³¹Si in Elliott's model with Majorana exchange and spin–orbit coupling: Casimir bounds

³¹Si is modelled as six protons and nine neutrons in the sd shell, a finite basis of six oscillator orbitals, outside ¹⁶O. In MeV,
H = −0.02 Q·Q − 0.5 M − 2 Σl·s,
where Q = Σ √(16π/5) r²Y₂ is Elliott's quadrupole operator within the shell (oscillator length 1), M sums the exchange of positions over all pairs, and Σl·s is the spin–orbit coupling. Bound the ground-state energy E.

Bounds are rounded outwards (lower ones down, upper ones up). Gaps come from the printed numbers.

E is at least the sum of the terms' separate minima, which group theory bounds. Q·Q = 4C − 3L(L + 1) ≤ 4C, with the SU(3) Casimir C = λ² + μ² + λμ + 3λ + 3μ. The orbital symmetry is a Young diagram of 15 boxes, with at most four columns (for the four spin–isospin states), the first two holding at least 9. Its greatest C comes from giving its rows to orbitals (n_z, n_x, n_y) in an extreme order, with λ = Σ(n_z − n_x) and μ = Σ(n_x − n_y). For [4 4 4 2 1],
4·(2,0,0) + 4·(1,1,0) + 4·(0,2,0) + 2·(1,0,1) + (0,1,1) = (14, 13, 3), so (λ, μ) = (1, 10) and C = 144.
Another order gives 4·(2,0,0) + 4·(1,1,0) + 4·(1,0,1) + 2·(0,2,0) + (0,1,1) = (16, 9, 5), so (λ, μ) = (7, 4) and C = 126.
M is fixed by the diagram, as pairs in a row minus pairs in a column: 19 − 22 = −3.
The best eight of the 13 diagrams are:
diagram | quanta | (λ, μ) | C | M | −0.08 C − 0.5 M
[4 4 4 2 1] | (14, 13, 3) | (1, 10) | 144 | −3 | −10.02
[4 4 3 3 1] | 4·(2,0,0) + 4·(1,1,0) + 3·(1,0,1) + 3·(0,2,0) + (0,1,1) = (15, 11, 4) | (4, 7) | 126 | −5 | −7.58
[4 4 4 1 1 1] | 4·(2,0,0) + 4·(1,1,0) + 4·(1,0,1) + (0,2,0) + (0,1,1) + (0,0,2) = (16, 7, 7) | (9, 0) | 108 | −6 | −5.64
[4 4 3 2 2] | 4·(2,0,0) + 4·(1,1,0) + 3·(0,2,0) + 2·(1,0,1) + 2·(0,1,1) = (14, 12, 4) | (2, 8) | 114 | −7 | −5.62
[4 4 3 2 1 1] | 4·(2,0,0) + 4·(1,1,0) + 3·(1,0,1) + 2·(0,2,0) + (0,1,1) + (0,0,2) = (15, 9, 6) | (6, 3) | 90 | −9 | −2.7
[4 3 3 3 2] | 4·(2,0,0) + 3·(1,1,0) + 3·(1,0,1) + 3·(0,2,0) + 2·(0,1,1) = (14, 11, 5) | (3, 6) | 90 | −10 | −2.2
[4 4 2 2 2 1] | 4·(2,0,0) + 4·(1,1,0) + 2·(1,0,1) + 2·(0,2,0) + 2·(0,1,1) + (0,0,2) = (14, 10, 6) | (4, 4) | 72 | −12 | 0.24
[4 3 3 3 1 1] | 4·(2,0,0) + 3·(1,1,0) + 3·(1,0,1) + 3·(0,2,0) + (0,1,1) + (0,0,2) = (14, 10, 6) | (4, 4) | 72 | −12 | 0.24

Next, l·s is 1 in d5/2, 0 in s1/2 and −3/2 in d3/2. Filling in that order with protons and with neutrons, Σl·s ≤ [6·1] + [6·1 + 2·0 + 1·(−3/2)] = 21/2. Together, E ≥ −10.02 − 2·(21/2) = −31.02 MeV.

The density-matrix conditions DQG (⟨O†O⟩ ≥ 0 for O quadratic in the nucleon operators) and T1, T2 (⟨O†O + OO†⟩ ≥ 0 for cubic O), averaged over isospin with ⟨T²⟩ ≥ 15/4, treat the terms together. The caps Q·Q ≤ 576, M ≤ −3 and Σl·s ≤ 21/2 can be added to them. Gaps to the best upper bound are shares of the quadrupole energy's cap, 11.52 MeV, and the relaxations' means are uncertified.
method | bound | gap | ⟨Q·Q⟩ | ⟨M⟩ | ⟨Σl·s⟩ | time
separate minima | ≥ −31.02 | 98% | – | – | – | –
DQG | ≥ −22.02 | 20% | 319.61 | −4.94 | 9.04 | 80 ms
DQG, caps | ≥ −22.02 | 20% | 319.61 | −4.94 | 9.04 | 80 ms
DQG, T1, T2 | ≥ −21.23 | 13% | 302.97 | −5.64 | 8.99 | 0.8 s
DQG, T1, T2, caps | ≥ −21.23 | 13% | 302.97 | −5.64 | 8.99 | 0.8 s
Hartree–Fock | ≤ −18.41 | – | 176.89 | −8.95 | 9.67 | 0.1 s
diagonalization | ≤ −19.72 | – | 232.54 | −7.33 | 9.37 | 3 s

With T1 and T2, the caps add nothing to these digits. In the best trial state, the terms fall short of their caps by 0.02·(576 − 232.54) ≈ 6.87 MeV (Q·Q), 0.5·(−3 − (−7.33)) ≈ 2.17 MeV (M) and 2·(10.5 − 9.37) ≈ 2.26 MeV (Σl·s). In all, −21.23 ≤ E ≤ −19.72 MeV, with the lower bound from the row for DQG, T1 and T2, whose own certificate isn't printed.